Ground state of a quantum tree with five Dirichlet ends

The wires are BC, CD, EF, FG, FH, IK, BO, CO, EO, HO of length 1; AB, BE, HI, IJ, KL, LM, LN, KO of length 2. On each, the Hamiltonian is −d²/dx². At an end marked O, ψ = 0. At the vertices A to N, ψ is continuous and its outgoing slopes add up to zero. Bound the lowest level λ₁.

Bounds are rounded outwards (lower ones down, upper ones up), and the tabulated energies are rounded up. Gaps come from the printed bounds.

The total length is 26, and cutting AB, CD, FG, IJ, KL, LM or LN would isolate a part from O, so rearrangement onto an interval with one free end gives λ₁ ≥ π²/2704 ≥ 0.00365.

The torsion function w solves −w″ = 1. Its vertex values, named after the vertices, obey Σ(own − neighbour's)/ℓ = Σℓ/2, summed over a vertex's wires, of lengths ℓ:

A − B = 2
−A + 6B − 2C − E = 6
−2B + 6C − 2D = 3
−2C + 2D = 1
−B + 5E − 2F = 4
−2E + 6F − 2G − 2H = 3
−2F + 2G = 1
−2F + 5H − I = 4
−H + 4I − J − 2K = 5
−I + J = 2
−2I + 4K − L = 5
−K + 3L − M − N = 6
−L + M = 2
−L + N = 2

So (A, B, C, D, E, F, G, H, I, J, K, L, M, N) = (2566, 1626, 1283, 1518, 1804, 2757, 2992, 2770, 6456, 7396, 6654, 11354, 12294, 12294)/470.

wire | ℓ | w, with x from the first end | maximum | ∫w | ∫w²
AB | 2 | 1283/235 − x²/2 | 5.460 at A | 9.5858 | 46.655
BC | 1 | 813/235 − 54x/235 − x²/2 | 3.460 at B | 3.1780 | 10.146
BE | 2 | 813/235 + 559x/470 − x²/2 | 4.167 at x = 559/470 | 7.9645 | 31.785
CD | 1 | 1283/470 + x − x²/2 | 3.230 at D | 3.0631 | 9.405
EF | 1 | 902/235 + 594x/235 − x²/2 | 5.866 at F | 4.9355 | 24.703
FG | 1 | 2757/470 + x − x²/2 | 6.366 at G | 6.1993 | 38.453
FH | 1 | 2757/470 + 124x/235 − x²/2 | 6.005 at x = 124/235 | 5.9631 | 35.560
HI | 2 | 277/47 + 2313x/470 − x²/2 | 13.74 at I | 20.2965 | 216.268
IJ | 2 | 3228/235 + 2x − x²/2 | 15.74 at J | 30.1390 | 454.891
IK | 1 | 3228/235 + 433x/470 − x²/2 | 14.16 at x = 433/470 | 14.0301 | 196.861
KL | 2 | 3327/235 + 6x − x²/2 | 24.16 at L | 38.9816 | 776.492
LM | 2 | 5677/235 + 2x − x²/2 | 26.157 at M | 50.9816 | 1300.271
LN | 2 | 5677/235 + 2x − x²/2 | 26.157 at N | 50.9816 | 1300.271
BO | 1 | 813/235 − 1391x/470 − x²/2 | 3.460 at B | 1.8131 | 4.286
CO | 1 | 1283/470 − 524x/235 − x²/2 | 2.730 at C | 1.4482 | 2.720
EO | 1 | 902/235 − 1569x/470 − x²/2 | 3.838 at E | 2.0025 | 5.239
HO | 1 | 277/47 − 507x/94 − x²/2 | 277/47 at H | 3.0301 | 12.078
KO | 2 | 3327/235 − 2857x/470 − x²/2 | 14.16 at K | 14.8241 | 143.327

For a positive function, the least value of −w″/w is a lower bound (Barta), so λ₁ ≥ 1/max w ≥ 0.03823. As a trial state, w gives λ₁ ≤ ∫w/∫w² ≈ 269.418/4609.41, at most 0.05845.

Grounding one more vertex (ψ = 0 there) gives a lowest level of at most λ₂. The new torsion function peaks at 26.12 for A, 547/21 for B, 26.12 for C, 26.14 for D, 437/17 for E, 276/11 for F, 25.61 for G, 119/5 for H, 17 for I, 21.78 for J, 12 for K, 8.763 for L, 11.03 for M and 11.03 for N. With L grounded it has A = 1035/194, B = 647/194, C = 1035/388, D = 1229/388, E = 324/97, F = 1817/388, G = 2011/388, H = 781/194, I = 656/97, J = 850/97, K = 1797/388, M = 2, N = 2 and peaks at J, so Barta gives λ₂ ≥ 0.114.

With more digits, the energy of w is 269.4177/4609.411 ≈ 0.058449, and its variance is 26/4609.411 − 0.058449² ≈ 0.0022243. Temple's bound is 0.058449 − 0.0022243/(0.114 − 0.058449), so λ₁ ≥ 0.01840, no better than Barta's 0.03823. Each further step solves −v″ = w and replaces w by v. The table gives its energy and variance, and Temple's bound both with λ₂ ≥ 0.114 and with λ₂ ≥ 0.194, which an exact count of levels proves.

step | upper | variance | lower, with 0.114 | with 0.194 | smaller gap/upper | time so far
1 | 0.05845 | 0.0022243 | 0.01840 | 0.04204 | 28% | <1 ms
2 | 0.05033147 | 7.061×10⁻⁵ | 0.04922 | 0.04983 | 1.0% | 4 ms
3 | 0.049958 | 3.5×10⁻⁶ | 0.049903 | 0.049933 | 0.050% | 7 ms
4 | 0.0499371 | 1.94×10⁻⁷ | 0.0499340 | 0.0499357 | 0.0028% | 10 ms